A one-dimensional cluster ABCD with contact forces

The real line holds one particle A of mass 2, one particle B of mass 1, one particle C of mass 1 and one particle D of mass 4. H = Σpᵢ²/2mᵢ + Σgᵢⱼδ(xᵢ − xⱼ) over six pairs (ħ = 1), where g(AB) = 0, g(AC) = −1, g(AD) = −1, g(BC) = 0, g(BD) = −1 and g(CD) = −1. Is ABCD stable, and where is the bottom E of its spectrum?

Decimal bounds, including those on the margin of stability, are rounded outwards (lower ones down, upper ones up). Percentages come from the printed bounds.

A pair of reduced mass μ has the cusp exp(−κ|x|), with κ = −μg: κ(AB) = 0 × 2/3 = 0, κ(AC) = 1 × 2/3 = 2/3, κ(AD) = 1 × 4/3 = 4/3, κ(BC) = 0 × 1/2 = 0, κ(BD) = 1 × 4/5 = 4/5 and κ(CD) = 1 × 4/5 = 4/5. So AC is bound at −½ × 2/3 × 1 = −1/3, AD is bound at −½ × 4/3 × 1 = −2/3, BD is bound at −½ × 4/5 × 1 = −2/5 and CD is bound at −½ × 4/5 × 1 = −2/5.

Hall–Post: the internal kinetic energy is the sum of the pairs' relative ones with weights (mᵢ + mⱼ)/8, and each weight divides that pair's energy. That gives E ≥ −(1/3)/(3/8) − (2/3)/(3/4) − (2/5)/(5/8) − (2/5)/(5/8) = −688/225 ≥ −3.0578.

Barta: E is at least the least Hψ/ψ of any positive ψ. The product ψ of the six cusps cancels every δ, and decays in each gap at the rate a = Σκ of the pairs spanning it. With vᵢ = −∂ᵢ ln ψ/mᵢ, the twelve orderings up to reflection have
ordering | a | v | Hψ/ψ = −Σ½mv² | probability
ABCD | 2, 14/5, 44/15 | −1, −4/5, −2/15, 11/15 | −541/225 | 4/147
ABDC | 2, 14/5, 22/15 | −1, −4/5, 1/3, 22/15 | −589/225 | 8/147
ACBD | 2, 32/15, 44/15 | −1, −2/15, −4/5, 11/15 | −541/225 | 1/28
ACDB | 2, 32/15, 4/5 | −1, −2/15, 1/3, 4/5 | −349/225 | 11/84
ADBC | 2, 34/15, 22/15 | −1, −1/15, 4/5, 22/15 | −541/225 | 8/119
ADCB | 2, 34/15, 4/5 | −1, −1/15, 22/15, 4/5 | −541/225 | 44/357
BACD | 4/5, 14/5, 44/15 | −4/5, −1, −2/15, 11/15 | −541/225 | 10/147
BADC | 4/5, 14/5, 22/15 | −4/5, −1, 1/3, 22/15 | −589/225 | 20/147
BCAD | 4/5, 34/15, 44/15 | −4/5, −22/15, −1/3, 11/15 | −581/225 | 10/119
BDAC | 4/5, 32/15, 22/15 | −4/5, −1/3, 1/3, 22/15 | −389/225 | 5/28
CABD | 22/15, 32/15, 44/15 | −22/15, −1/3, −4/5, 11/15 | −581/225 | 15/308
CBAD | 22/15, 34/15, 44/15 | −22/15, −4/5, −1/3, 11/15 | −581/225 | 60/1309
The least value, in ABDC and BADC, proves E ≥ −589/225 ≥ −2.6178. The probabilities go as 1/Πa, and averaging gives E ≤ −101/45 ≤ −2.2444.

The v need not be a gradient. Squaring ∂ᵢ + mᵢvᵢ proves E ≥ −max Σ½mv² whenever the separation speeds of two neighbours, before and after their exchange, add up to at least −2g: 0 for AB, 2 for AC, 2 for AD, 0 for BC, 2 for BD and 2 for CD. The optimum rounds to this, with v reversed and negated in mirror images.
ordering | v | Σ½mv²
ABCD | −0.97, −0.75, −0.21, 0.72 | 2.281
ABDC | −0.9, −0.79, 0.31, 1.38 | 2.26645
ACBD | −1.03, −0.11, −0.65, 0.71 | 2.2864
ACDB | −1.17, −0.29, 0.4, 1.04 | 2.27175
ADBC | −1, −0.05, 0.85, 1.35 | 2.2775
ADCB | −1.04, 0, 1.31, 0.81 | 2.2677
BACD | −0.76, −0.98, −0.1, 0.71 | 2.2624
BADC | −0.77, −0.88, 0.27, 1.46 | 2.28245
BCAD | −0.76, −1.4, −0.28, 0.68 | 2.272
BDAC | −1, −0.38, 0.47, 1.59 | 2.27375
CABD | −1.4, −0.32, −0.69, 0.69 | 2.27265
CBAD | −1.36, −0.72, −0.35, 0.7 | 2.2865
In BDAC, for instance, BD has 0.62 + 1.38 = 2 with DBAC, DA has 0.85 + 1.15 = 2 with BADC and AC has 1.12 + 0.88 = 2 with BDCA. Hence E ≥ −2.2865.

For an upper bound, let the rate in a gap depend freely on the two groups that it separates: a = 2.1 for A–BCD, 0.87 for B–ACD, 1.5 for C–ABD, 2.9 for D–ABC, 2.7 for AB–CD, 2.3 for AC–BD and 2.2 for AD–BC.
ordering | probability, rounded to sum to 1 | v | Σ½mv² | contacts Σga
ABCD | 0.0300 | −1.05, −0.6, −0.2, 0.725 | 2.354 | −2.9
ABDC | 0.0579 | −1.05, −0.6, 0.3, 1.5 | 2.588 | −2.7 − 1.5 = −4.2
ACBD | 0.0352 | −1.05, −0.2, −0.6, 0.725 | 2.354 | −2.1 − 2.9 = −5
ACDB | 0.1173 | −1.05, −0.2, 0.3575, 0.87 | 1.757 | −2.1 − 2.3 − 0.87 = −5.27
ADBC | 0.0711 | −1.05, −0.025, 0.7, 1.5 | 2.474 | −2.1 − 2.2 = −4.3
ADCB | 0.1226 | −1.05, −0.025, 1.33, 0.87 | 2.367 | −2.1 − 2.2 = −4.3
BACD | 0.0723 | −0.87, −0.915, −0.2, 0.725 | 2.287 | −2.7 − 2.9 = −5.6
BADC | 0.1399 | −0.87, −0.915, 0.3, 1.5 | 2.521 | −2.7 − 1.5 = −4.2
BCAD | 0.0888 | −0.87, −1.33, −0.35, 0.725 | 2.437 | −2.2 − 2.9 = −5.1
BDAC | 0.1642 | −0.87, −0.3575, 0.4, 1.5 | 1.919 | −0.87 − 2.3 − 1.5 = −4.67
CABD | 0.0492 | −1.5, −0.4, −0.6, 0.725 | 2.516 | −1.5 − 2.9 = −4.4
CBAD | 0.0515 | −1.5, −0.7, −0.35, 0.725 | 2.544 | −2.9
The unrounded entries give E ≤ −2.2556, and sums of 3, 8 and 24 such functions give −2.2596, −2.2628 and −2.2643 (1.0 s).

Against E ≤ −2.2643, relative gaps are 35% for Hall–Post, 16% for Barta and 0.44% for the unrounded v, whose bound is −2.2742 (30 ms). Uncertified, the optimum's multipliers (and the trial state) give probability 0.147 (0.157) to BDAC, 0.147 (0.143) to BADC and 0.124 (0.121) to ADCB, the trial state's three likeliest orderings, while ⟨δ⟩ is 0.56 (0.59) for AB, 1.03 (1.02) for AC, 1.56 (1.56) for AD, 0.51 (0.52) for BC, 0.83 (0.82) for BD and 1.13 (1.12) for CD.

The same bound on the fragments gives thresholds of at least −1.8518 for B + ACD, at least −1.0840 for C + ABD, at least −0.8082 for A + BCD, −11/15 for AC + BD, −2/3 for AD + BC, −2/5 for AB + CD and at least −0.3334 for D + ABC. So ABCD is stable, by at least 0.4125, or about 18% of |E|.